Casimir bounds for Fe₃Cr as a centred triangle

Site 1 is Cr³⁺ (s = 3/2); sites 2, 3, 4 are Fe³⁺ (s = 5/2). H = Σ J Sᵢ·Sⱼ over 6 bonds (model values, cm⁻¹):
J = 20 on 1–2, 1–3, 1–4
J = −1 on 2–3, 2–4, 3–4
Bound E₀, the lowest of its 864 energies, by splitting H into solvable pieces.

Bounds are rounded outwards (lower ones down, upper ones up). Gaps come from the printed bounds.

If H is a sum of pieces, E₀ is at least the sum of their lowest eigenvalues. S(A) sums the spins on the sites A, so S(A)² = Σ s(s+1) + 2Σ Sᵢ·Sⱼ. Two such spins of sizes a and b, coupled to c (written a ⊗ b → c), have S(A)·S(B) = [c(c+1) − a(a+1) − b(b+1)]/2. Images are under the 6 symmetries generated by (3 4) and (2 3).

Minimizing each bond, E₀ ≥ −3×20×(3/2)×(5/2 + 1) − 3×(5/2)×(5/2) = −333.75. That would need S₁·S(2,3,4) = −3×5.25 = −15.75, below its minimum −12.75.

A star is a site with some of its neighbours. A linear program shares the couplings among stars:
  20 S₁·S(2,3,4) ≥ −20×(3/2)×(15/2 + 1) = −255
  −S₂·S₃ ≥ −(5/2)×(5/2) = −6.25; likewise S₂·S₄ and S₃·S₄
So E₀ ≥ −255 − 3×6.25 = −273.75.

Any state's mean energy bounds E₀ from above. A collinear state with 2, 3, 4 down satisfies every bond and gives −3×75 − 3×6.25 = −243.75. In a coupled state Sᵢ acts as gᵢS(A) (projection theorem), with g = 1 at first. Joining A to B adds the energy K times the product S(A)·S(B), where K = Σ J gᵢgⱼ over the bonds between them:
  Align S(2,3,4) to 15/2: g = 1/3, inner bonds −3×1×6.25 = −18.75.
  S₁ with S(2,3,4), 3/2 ⊗ 15/2 → 6: product (42 − 3.75 − 63.75)/2 = −12.75, K = 3×20×(1/3) = 20, energy −255.
So E₀ ≤ −18.75 − 255 = −273.75, with S = 6.

method | certified E₀ | relative gap to −273.75
6 bonds | ≥ −333.75 | 22%
+ 16 stars | ≥ −273.75 | 0
SDP, ⟨O†O⟩ ≥ 0 for O linear in the spins (2 moments, <0.1 s) | ≥ −369.95 | 35%
SDP, O quadratic (8 moments, <0.1 s) | ≥ −273.751 | <0.001%
collinear | ≤ −243.75 | 11%
coupled | ≤ −273.75 | 0

The bounds meet: E₀ = −273.75 cm⁻¹ exactly, and the coupled state minimizes every piece of the last split at once.